Contact forces on a line: energy bounds for AAAABBB with masses 4 : 1

Particles on a continuous line, at zero total momentum, have H = Σpᵢ²/2mᵢ − Σgᵢⱼ δ(xᵢ − xⱼ), with ħ = 1, masses m_A = 4 and m_B = 1, and couplings g_AA = 2, g_AB = 2 and g_BB = 3. Like particles are bosons. Bound the bottom E of the spectrum of AAAABBB, and test its stability.

Bounds given as decimals are rounded outwards (lower ones down, upper ones up), and decimal values of ε down. Percentages come from the printed numbers.

Pairs. If the kinetic energy is shared out as Σaᵢⱼpᵢⱼ², with pᵢⱼ conjugate to xᵢ − xⱼ, each attractive pair contributes at least −g²/4a. With μ the reduced mass, the naive a = 1/(12μ) drops the pairs' overall motion, and Hall and Post's a = (mᵢ + mⱼ)/(2μΣm) does not. Their optimized version also mixes spectators' momenta into each pᵢⱼ (particles are numbered alphabetically). Percentages are gaps to the best upper bound, relative to its size.
The attractive pairs AA, AB and BB get a = (1/24, 5/48, 1/6) and E ≥ 6 × (−24) + 12 × (−48/5) + 3 × (−27/2) = −2997/10 (130%), or a = (2/19, 25/152, 2/19) and E ≥ 6 × (−19/2) + 12 × (−152/25) + 3 × (−171/8) ≥ −194.1 (49%). With p₁₂ = (p₁ − p₂)/2, p₁₅ = (p₁ − p₅)/2 + (7/27)(p₂ + p₃ + p₄) + (2/9)(p₆ + p₇) and p₅₆ = (p₅ − p₆)/2, the shares can be a = (0.099893, 0.14439, 0.26496), rounded down, and E ≥ −168.7 (29%).

Orderings. Cut space into the orderings of the particles, and split each contact's g into shares y and y′ for the two orderings that meet there. In one ordering, give the particles numbers u that step up by y from left to right. Completing the squares |∂ᵢΨ + 2mᵢuᵢΨ|², with Σmu shifted to 0, absorbs those shares and leaves the energy ε = −2[Σmu² − (Σmu)²/Σm], so E ≥ min ε. One choice is y = g/2. Another is Barta's, 2mᵢuᵢ = −∂ᵢ ln ψ for ψ = exp(−Σκᵢⱼ|xᵢ − xⱼ|) with κ = μg, and then ε is ψ's local energy. Mirror images are counted together.
Here κ = 4 (AA), 8/5 (AB) and 3/2 (BB).
ordering | ε for y = g/2 | 2mu from ψ | its ε
AAAABBB | −2467/19 | −84/5, −44/5, −4/5, 36/5, 17/5, 32/5, 47/5 | −3049/25
AAABABB | −2477/19 | −84/5, −44/5, −4/5, 1/5, 52/5, 32/5, 47/5 | −3081/25
AAABBAB | −3467/19 | −84/5, −44/5, −4/5, 1/5, 16/5, 68/5, 47/5 | −2937/25
AAABBBA | −4963/19 | −84/5, −44/5, −4/5, 1/5, 16/5, 31/5, 84/5 | −2617/25
AABAABB | −2519/19 | −84/5, −44/5, −3, 12/5, 52/5, 32/5, 47/5 | −3209/25
AABABAB | −2840/19 | −84/5, −44/5, −3, 12/5, 16/5, 68/5, 47/5 | −613/5
AABABBA | −4127/19 | −84/5, −44/5, −3, 12/5, 16/5, 31/5, 84/5 | −549/5
AABBAAB | −3779/19 | −84/5, −44/5, −3, 0, 28/5, 68/5, 47/5 | −3017/25
AABBABA | −4457/19 | −84/5, −44/5, −3, 0, 28/5, 31/5, 84/5 | −2697/25
AABBBAA | −305 | −84/5, −44/5, −3, 0, 3, 44/5, 84/5 | −2473/25
ABAAABB | −2297/19 | −84/5, −31/5, −28/5, 12/5, 52/5, 32/5, 47/5 | −3433/25
ABAABAB | −2588/19 | −84/5, −31/5, −28/5, 12/5, 16/5, 68/5, 47/5 | −3289/25
ABAABBA | −3809/19 | −84/5, −31/5, −28/5, 12/5, 16/5, 31/5, 84/5 | −2969/25
ABABAAB | −2756/19 | −84/5, −31/5, −28/5, 0, 28/5, 68/5, 47/5 | −3241/25
ABABABA | −176 | −84/5, −31/5, −28/5, 0, 28/5, 31/5, 84/5 | −2921/25
ABBAAAB | −3227/19 | −84/5, −31/5, −16/5, −12/5, 28/5, 68/5, 47/5 | −3289/25
BAAAABB | −1811/19 | −47/5, −68/5, −28/5, 12/5, 52/5, 32/5, 47/5 | −3753/25
BAAABAB | −2072/19 | −47/5, −68/5, −28/5, 12/5, 16/5, 68/5, 47/5 | −3609/25
BAABAAB | −116 | −47/5, −68/5, −28/5, 0, 28/5, 68/5, 47/5 | −3561/25
Halving is limited by AABBBAA, where u = (0, 1, 2, 7/2, 5, 6, 7) and E ≥ −2[1541/4 − (133/2)²/19] = −305 (134%). Barta's choice is limited by BAAAABB, and gives E ≥ −3753/25 (15%).

Best shares. Maximizing min ε, with y + y′ ≥ g at each contact, is a convex problem, whose solution is rounded here. The last column compares its multipliers with the orderings' probabilities in the best one-term trial state, each rounded so that they add up to 1.
ordering | y | ε | probability
AAAABBB | 1, 1, 1, 1.027, 1.5, 1.5 | −131.0 | 0.091 / 0.097
AAABABB | 1, 1, 0.601, 0.973, 1.836, 1.5 | −131.0 | 0.068 / 0.071
AAABBAB | 1, 1, 0.511, 1.5, 0.164, 2.63 | −131.0 | 0.044 / 0.046
AAABBBA | 1, 1, 0.422, 1.5, 1.5, −0.63 | −131.0 | 0.020 / 0.023
AABAABB | 1, 0.151, 1.399, 1, 1.794, 1.5 | −131.0 | 0.065 / 0.066
AABABAB | 1, 0.071, 1.489, 1.373, 0.206, 2.59 | −130.9 | 0.042 / 0.043
AABABBA | 1, −0.009, 1.578, 1.267, 1.5, −0.59 | −130.9 | 0.019 / 0.021
AABBAAB | 1, 0.02, 1.5, 0.627, 1, 2.551 | −131.0 | 0.038 / 0.039
AABBABA | 1, −0.06, 1.5, 0.733, 2.113, −0.551 | −131.0 | 0.018 / 0.019
AABBBAA | 1, −0.113, 1.5, 1.5, −0.113, 1 | −131.0 | 0.007 / 0.008
ABAAABB | −0.315, 1.849, 1, 1, 1.744, 1.5 | −130.9 | 0.078 / 0.078
ABAABAB | −0.385, 1.929, 1, 1.315, 0.256, 2.543 | −131.0 | 0.050 / 0.051
ABAABBA | −0.458, 2.009, 1, 1.207, 1.5, −0.543 | −131.0 | 0.023 / 0.025
ABABAAB | −0.431, 1.98, 0.884, 0.685, 1, 2.503 | −131.0 | 0.045 / 0.045
ABABABA | −0.503, 2.06, 0.793, 0.793, 2.06, −0.503 | −131.0 | 0.010 / 0.011
ABBAAAB | −0.471, 1.5, 1.116, 1, 1, 2.458 | −131.0 | 0.050 / 0.051
BAAAABB | 2.315, 1, 1, 1, 1.663, 1.5 | −131.0 | 0.172 / 0.157
BAAABAB | 2.385, 1, 1, 1.224, 0.337, 2.471 | −131.0 | 0.110 / 0.103
BAABAAB | 2.431, 1, 0.776, 0.776, 1, 2.431 | −130.9 | 0.050 / 0.046
So E ≥ −131.0, and with six decimals in y, E ≥ −130.92 (0.29%, 0.2 s).

Upper bounds. The state exp(−Σ c × gap between neighbours) is continuous if each rate c depends only on the two groups that the gap separates, and an ordering then has weight Π1/c, as does its mirror image.
Barta's ψ has c = 84/5 (A|AAABBB), 47/5 (B|AAAABB), 128/5 (AA|AABBB), 23 (AB|AAABB), 79/5 (BB|AAAAB), 132/5 (AAA|ABBB), 143/5 (AAB|AABB), 131/5 (ABB|AAAB) and 96/5 (BBB|AAAA), and the weighted mean of its ε gives E ≤ −129.8. Rates (18, 8.9, 27, 23, 15, 27, 29, 26, 19) give −130.30, and a sum of six such terms gives −130.54 (6.5 s).

Result. The same method bounds the fragments, whose energies are the break-up thresholds. For the whole cluster, −130.92 ≤ E ≤ −130.54. The thresholds obey E(AAAABB) ≥ −88.88, E(AAABBB) ≥ −76.69, E(AAAAB) + E(BB) ≥ −61.55 and E(AAAA) + E(BBB) ≥ −49.00, and the rest are no lower than the last, so AAAABBB is stable by at least 41.